Rydberg blockade on a 19-site fragment of the simple cubic lattice, at detuning Δ = 6

Among 19 atoms, the blockaded pairs are 1–3, 1–7, 2–3, 2–9, 3–4, 3–5, 3–10, 4–11, 5–13, 6–7, 6–9, 7–8, 7–10, 7–15, 8–11, 9–10, 9–12, 9–16, 10–11, 10–13, 10–17, 11–14, 11–18, 12–13, 13–14, 13–19, 15–17, 16–17, 17–18, 17–19. No such pair may be doubly excited. In units of half the Rabi frequency, H = −Σ σˣᵢ − Δk on the allowed configurations, where k counts excited atoms and Δ = 6. Bound the lowest energy E₀.

Bounds, including those on Hψ/ψ, ⟨k⟩ and the cliques' levels, are rounded outwards (lower ones down, upper ones up). Widths come from the printed bounds.

Keeping the blockade only inside the cliques {1,7}, {2,3}, {4}, {5}, {6}, {8,11}, {9,16}, {10,17}, {12}, {13,14}, {15}, {18}, {19} enlarges the space, which can only lower the energy. Each clique is then a superatom whose drive grows as √size, with lowest level −(6 + √(36 + 4×2))/2 > −6.317 and −(6 + √(36 + 4×1))/2 > −6.163, so E₀ ≥ −6×6.317 − 7×6.163 = −81.043.

Off-diagonal elements are ≤ 0, so E₀ ≥ min Hψ/ψ for any ψ > 0 (Barta). The N(k) configurations with k excitations leave at most F(k) atoms free to be excited. Take ψ = 4.2ᵏ. Then Hψ/ψ (last column) is lowest for an excited set that leaves the most free:
k | N | F | −k/4.2 − 6k − 4.2F ≥
0 | 1 | 19 | −79.8
1 | 19 | 16 | −73.44
2 | 141 | 14 | −71.28
3 | 546 | 13 | −73.32
4 | 1252 | 11 | −71.16
5 | 1893 | 10 | −73.2
6 | 2124 | 8 | −71.03
7 | 1896 | 7 | −73.07
8 | 1335 | 6 | −75.11
9 | 721 | 4 | −72.95
10 | 286 | 3 | −74.99
11 | 78 | 2 | −77.02
12 | 13 | 1 | −79.06
13 | 1 | 0 | −81.1
So this ψ gives E₀ ≥ −81.10. From above, ψ = 6.2ᵏ weights the rows by N×38.44ᵏ, mostly k = 11 (3.8%), k = 12 (24.2%) and k = 13 (71.6%). The unrounded weights give ⟨k⟩ ≥ 12.670, so E₀ ≤ −(6 + 2/6.2)⟨k⟩ ≤ −80.10.

Now let ψ be any function of k. Barta gives E₀ ≥ −80.11 if every ratio r(k) = ψ(k+1)/ψ(k) has F(k)r(k) ≤ 80.11 − 6k − k/r(k−1). Rounding each down:
  r(0) = 80.11/19 → 4.216
  r(1) = (80.11 − 6 − 1/4.216)/16 → 4.617
  r(2) = (80.11 − 12 − 2/4.617)/14 → 4.834
  r(3) = (80.11 − 18 − 3/4.834)/13 → 4.729
  r(4) = (80.11 − 24 − 4/4.729)/11 → 5.024
  r(5) = (80.11 − 30 − 5/5.024)/10 → 4.911
  r(6) = (80.11 − 36 − 6/4.911)/8 → 5.361
  r(7) = (80.11 − 42 − 7/5.361)/7 → 5.257
  r(8) = (80.11 − 48 − 8/5.257)/6 → 5.098
  r(9) = (80.11 − 54 − 9/5.098)/4 → 6.086
  r(10) = (80.11 − 60 − 10/6.086)/3 → 6.155
  r(11) = (80.11 − 66 − 11/6.155)/2 → 6.161
  r(12) = (80.11 − 72 − 12/6.161)/1 → 6.162
and finally 80.11 − 78 − 13/6.162 ≈ 0.00030 ≥ 0. This is a tridiagonal eigenproblem with squared off-diagonals (k+1)F(k) = 19, 32, 42, 52, 55, 60, 56, 56, 54, 40, 33, 24, 13. Rayleigh's upper bound replaces F(k) by its mean (k+1)N(k+1)/N(k), giving 19, 2²×141/19 ≈ 29.7, 3²×546/141 ≈ 34.9, 4²×1252/546 ≈ 36.7, 5²×1893/1252 ≈ 37.8, 6²×2124/1893 ≈ 40.4, 7²×1896/2124 ≈ 43.7, 8²×1335/1896 ≈ 45.1, 9²×721/1335 ≈ 43.7, 10²×286/721 ≈ 39.7, 11²×78/286 ≈ 33.0, 12²×13/78 ≈ 24.0, 13²×1/13 ≈ 13.0.

Or each excited atom brings its own factor:
atoms | neighbours | factor | true occupation ≈
1, 2, 4, 5, 6, 8, 12, 14, 15, 16, 18, 19 | 1: {3,7} | 6.1 | 0.97
3, 7, 9, 11, 13, 17 | 3: {1,2,4,5,10} | 0.14 | <0.0001
10 | 10: {3,7,9,11,13,17} | 6.1 | 0.97
Of the 10,306 configurations, none is worse than the first of these three:
  none excited, all free: −13×6.1 − 6×0.14 ≥ −80.140
  {1,2,4,5,6,8,10,12,14,15,16,18,19} excited, none free: −78 − 13/6.1 ≥ −80.132
  {1,2,4,5,6,8,10,12,14,15,16,18} excited, {19} free: −72 − 12/6.1 − 6.1 ≥ −80.068
So E₀ ≥ −80.140, against −81.10 with one factor.

Barta's and Rayleigh's bounds, each optimized separately, with parameters counted after symmetry and widths relative to the 2.109609 that driving provably gains below −78:
  ψ(k), from the two tridiagonal eigenvalues (13 parameters): [−80.10969, −80.10954], 0.0071%
  a factor per excited atom (3 parameters): [−80.1308, −80.1096], 1.0%
  × a function of k (15 parameters): [−80.109616, −80.109609], <0.001%
  × a factor per free atom (18 parameters): [−80.109615, −80.109609], <0.001%
  × second-neighbour pair factors (22 parameters): [−80.109615, −80.109609], <0.001%
  eigenvector (all 10,306 configurations): [−80.109610, −80.109609]

Eigenvectors also give E₀ ≥ −76.9464 at Δ = 5.75 and −83.2794 at 6.25. By concavity in Δ, the ground state's ⟨k⟩ lies between 4(80.109609 − 76.9464) = 12.652836 and 4(83.2794 − 80.109609) = 12.679164. So a measurement finds the one maximum independent set with probability ≥ ⟨k⟩ − 12 ≥ 0.652836 (numerically 0.71).